Barta's bound for the XXZ model on a polyhedron of 8 triangles and 6 quadrilaterals

For 12 spins 1/2, H = Σ (−SᵢˣSⱼˣ − SᵢʸSⱼʸ − 0.5 SᵢᶻSⱼᶻ) over 24 bonds: the path 1–2–…–12, 1–9, 1–10, 2–12, 3–6, 3–9, 3–12, 4–12, 5–11, 6–9, 6–11, 7–11, 8–10, 10–12. Bound the lowest energy E with total Sᶻ = 0, and the step from E to the lowest energy with Sᶻ = 1.

Bounds are rounded outwards (lower ones down, upper ones up) unless marked “about”. Errors and the step's range come from the printed bounds.

Every exchange element is −1/2, though the graph has odd loops, so E ≥ min Hψ/ψ for any ψ > 0 on the 924 configurations with 6 spins down. If a counts antiparallel bonds, ψ = 1 has Hψ/ψ = −3 − 0.25a. As a is at most 18 and averages 24×2×6×6/(12×11) = 144/11, −7.5 ≤ E ≤ −6.272.

Take ψ = tᵃ with t = 1.05. Exchanging an antiparallel bond's spins adds −½t^(the change in a) to the diagonal energy. The worst configuration at each a:
a | configurations | down spins of the worst | Hψ/ψ
18 | 18 | {2,4,5,7,9,10} | 1.5 − ½(4 + 8t⁻² + 6t⁻⁴) ≥ −6.597
16 | 144 | {1,3,4,6,7,10} | 1 − ½(9 + 6t⁻² + t⁻⁴) ≥ −6.633
14 | 324 | {1,2,3,5,6,8} | 0.5 − ½(t⁴ + 4t² + 4 + 4t⁻² + t⁻⁴) ≥ −6.539
12 | 294 | {1,3,4,6,7,9} | −½(3t⁴ + 6t² + 3) ≥ −6.631
10 | 126 | {1,2,3,5,6,9} | −0.5 − ½(7t⁴ + 2t² + 1) ≥ −6.357
8 | 18 | {1,2,3,8,9,10} | −1 − ½(2t⁶ + t⁴ + 4t² + 1) ≥ −5.653
So E ≥ −6.633. Raising t worsens the row a = 12, and lowering it a = 16. Numerically, those values of a hold 27% and 23% of the true state's weight.

For comparison, a star of d bonds with Sᶻ = m has its lowest level at −Δ/4 − ½√((d+1)²/4 + (Δ² − 1)m²) if |m| ≤ (d − 1)/2, where Δ = −0.5 is the zz coupling. Its polarized states, at Δd/4, lie higher. H is half the sum of the stars of 3 and 5 bonds around every site, with the minima 0.125 − 4/4 and 0.125 − 6/4, so E ≥ ½(−6×0.875 − 6×1.375) = −6.75.

The eigenvector certifies −6.35432 ≤ E ≤ −6.35431. Barta's and Rayleigh's bounds, each optimized, with parameters counted after symmetry and errors relative to that upper end:
  tᵃ (1 parameter): −6.632 (4.4%) and −6.343 (0.18%)
  a factor per bond (4 parameters): −6.590 (3.7%) and −6.3471 (0.11%)
  + pairs at distance 2 (7 parameters): −6.415 (0.96%) and −6.35390 (0.0065%)
  + all pairs (8 parameters): −6.382 (0.44%) and −6.35420 (0.0017%)
Rayleigh's best t is about 1.068, and at its unrounded value Barta's bound is about −6.9.

With 5 spins down, such functions give [−6.29, −6.26143]. So by them alone the step lies between −6.29 + 6.3542 = 0.0642 and −6.26143 + 6.382 = 0.12057. That sector's eigenvector certifies [−6.26152, −6.26151], and the two eigenvectors narrow the difference to [0.09279, 0.09281].